The third gap of the optical superlattice −4 cos 4x + 6 cos 8x + 4 cos 10x

An atom on the infinite line has H = −d²/dx² + V with V = −4 cos 4x + 6 cos 8x + 4 cos 10x, of period π, in recoil units. Bound the gap between bands 3 and 4.

Bounds are rounded outwards (lower ones down, upper ones up). Percentages, and bounds on the gap for this V, come from the printed numbers.

V is even, so by Floquet theory gap n lies between the levels aₙ and bₙ that grow out of cos nx and sin nx. Here they are a₃ and b₃, of antiperiod π. Subdividing the period proves V ≥ v = −10.3, against −14 from the amplitudes alone.

a₃ is the second level among cos x, cos 3x, cos 5x, …, where
V cos x = −2 cos 3x − 2 cos 5x + 3 cos 7x + 5 cos 9x + 2 cos 11x
V cos 3x = −2 cos x + 3 cos 5x + 3 cos 11x + 2 cos 13x
V cos 5x = −2 cos x + 3 cos 3x + 2 cos 5x − 2 cos 9x + 3 cos 13x + 2 cos 15x
V cos 7x = 3 cos x − 2 cos 11x + 3 cos 15x + 2 cos 17x
V cos 9x = 5 cos x − 2 cos 5x − 2 cos 13x + 3 cos 17x + 2 cos 19x
Twice the mean of f(H − E)g, for f and g up to cos 9x, is the matrix

  [1 − E, −2, −2, 3, 5]
  [−2, 9 − E, 3, 0, 0]
  [−2, 3, 27 − E, 0, −2]
  [3, 0, 0, 49 − E, 0]
  [5, 0, −2, 0, 81 − E]

At E = 8.84 its pivots in Gaussian elimination (exact in sign) are −7.84, 0.670, 0.285, 3.59 and −375. As two are negative, min–max gives a₃ < 8.84. On the omitted waves H − E ≥ q² + v − E, where q ≥ 11 is the wave number. So the Schur complement is at least the matrix minus Σ uuᵀ/(q² + v − E), with u each wave's column of couplings. For the lower bound take E = 8.76:

omitted | u | denominator
cos 11x | (2, 3, 0, −2, 0) | 121 − 10.3 − 8.76 = 101.94
cos 13x | (0, 2, 3, 0, −2) | 169 − 10.3 − 8.76 = 149.94
cos 15x | (0, 0, 2, 3, 0) | 225 − 10.3 − 8.76 = 205.94
cos 17x | (0, 0, 0, 2, 3) | 289 − 10.3 − 8.76 = 269.94
cos 19x | (0, 0, 0, 0, 2) | 361 − 10.3 − 8.76 = 341.94

The entries that change are
(1, 1): −7.76 − 4/101.94 ≈ −7.79924
(1, 2): −2 − 6/101.94 ≈ −2.05886
(1, 4): 3 + 4/101.94 ≈ 3.03924
(2, 2): 0.24 − 9/101.94 − 4/149.94 ≈ 0.12504
(2, 3): 3 − 6/149.94 ≈ 2.95998
(2, 4): 0 + 6/101.94 ≈ 0.05886
(2, 5): 0 + 4/149.94 ≈ 0.02668
(3, 3): 18.24 − 9/149.94 − 4/205.94 ≈ 18.16055
(3, 4): 0 − 6/205.94 ≈ −0.02913
(3, 5): −2 + 6/149.94 ≈ −1.95998
(4, 4): 40.24 − 4/101.94 − 9/205.94 − 4/269.94 ≈ 40.14224
(4, 5): 0 − 6/269.94 ≈ −0.02223
(5, 5): 72.24 − 4/149.94 − 9/269.94 − 4/341.94 ≈ 72.16828

The pivots become −7.80, 0.669, 0.476, 20.7 and 23.4. As only one is negative, a₃ ≥ 8.76.

b₃ is the second level among sin x, sin 3x, sin 5x, …, where
V sin x = 2 sin 3x − 2 sin 5x − 3 sin 7x + sin 9x + 2 sin 11x
V sin 3x = 2 sin x − 3 sin 5x − 4 sin 7x + 3 sin 11x + 2 sin 13x
V sin 5x = −2 sin x − 3 sin 3x − 2 sin 5x − 2 sin 9x + 3 sin 13x + 2 sin 15x
V sin 7x = −3 sin x − 4 sin 3x − 2 sin 11x + 3 sin 15x + 2 sin 17x
V sin 9x = sin x − 2 sin 5x − 2 sin 13x + 3 sin 17x + 2 sin 19x
Up to sin 9x the matrix is

  [1 − E, 2, −2, −3, 1]
  [2, 9 − E, −3, −4, 0]
  [−2, −3, 23 − E, 0, −2]
  [−3, −4, 0, 49 − E, 0]
  [1, 0, −2, 0, 81 − E]

At E = 8.22 its pivots are −7.22, 1.33, 5.87, −0.181 and 109. As two are negative, b₃ < 8.22. For the lower bound take E = 8.08:

omitted | u | denominator
sin 11x | (2, 3, 0, −2, 0) | 121 − 10.3 − 8.08 = 102.62
sin 13x | (0, 2, 3, 0, −2) | 169 − 10.3 − 8.08 = 150.62
sin 15x | (0, 0, 2, 3, 0) | 225 − 10.3 − 8.08 = 206.62
sin 17x | (0, 0, 0, 2, 3) | 289 − 10.3 − 8.08 = 270.62
sin 19x | (0, 0, 0, 0, 2) | 361 − 10.3 − 8.08 = 342.62

The entries that change are
(1, 1): −7.08 − 4/102.62 ≈ −7.11898
(1, 2): 2 − 6/102.62 ≈ 1.94153
(1, 4): −3 + 4/102.62 ≈ −2.96102
(2, 2): 0.92 − 9/102.62 − 4/150.62 ≈ 0.80574
(2, 3): −3 − 6/150.62 ≈ −3.03984
(2, 4): −4 + 6/102.62 ≈ −3.94153
(2, 5): 0 + 4/150.62 ≈ 0.02656
(3, 3): 14.92 − 9/150.62 − 4/206.62 ≈ 14.84089
(3, 4): 0 − 6/206.62 ≈ −0.02904
(3, 5): −2 + 6/150.62 ≈ −1.96016
(4, 4): 40.92 − 4/102.62 − 9/206.62 − 4/270.62 ≈ 40.82268
(4, 5): 0 − 6/270.62 ≈ −0.02217
(5, 5): 72.92 − 4/150.62 − 9/270.62 − 4/342.62 ≈ 72.84851

The pivots become −7.12, 1.34, 5.78, 0.443 and 60.1. As only one is negative, b₃ ≥ 8.08.

So 0.54 ≤ a₃ − b₃ ≤ 0.76. With other numbers of waves in each sector:

waves | b₃ | a₃ | uncertainty/gap | time
2 | [7.2, 9.5] | [7.7, 9.5] | 608% | 7 ms
3 | [7.92, 8.69] | [8.756, 8.850] | 128% | 8 ms
4 | [8.08, 8.22] | [8.761, 8.841] | 33% | 7 ms
5 | [8.08, 8.22] | [8.762, 8.836] | 32% | 11 ms
6 | [8.091, 8.139] | [8.768, 8.782] | 9.2% | 16 ms
7 | [8.0941, 8.0976] | [8.76887, 8.76928] | 0.58% | 16 ms
8 | [8.09433, 8.09461] | [8.768892, 8.768930] | 0.047% | 16 ms
9 | [8.094340, 8.094380] | [8.768893, 8.768913] | 0.0089% | 3 ms
10 | [8.094340, 8.094368] | [8.768893, 8.768906] | 0.0061% | 20 ms
11 | [8.0943410, 8.0943449] | [8.76889363, 8.76889401] | 0.00063% | 9 ms

The gap therefore lies in [0.67454873, 0.67455301].

No sum of the steps 4, 8 and 10 takes wave number −3 to 3, so this gap opens only through scattering that includes a backward step.

Changing one amplitude:

amplitude of cos 10x | a₃ − b₃
−4 | [−0.675, −0.674]
0 | 0, as the period shortens
2 | [0.338, 0.339]
4 | [0.674, 0.675]
8 | [1.33, 1.34]
12 | [1.96, 1.97]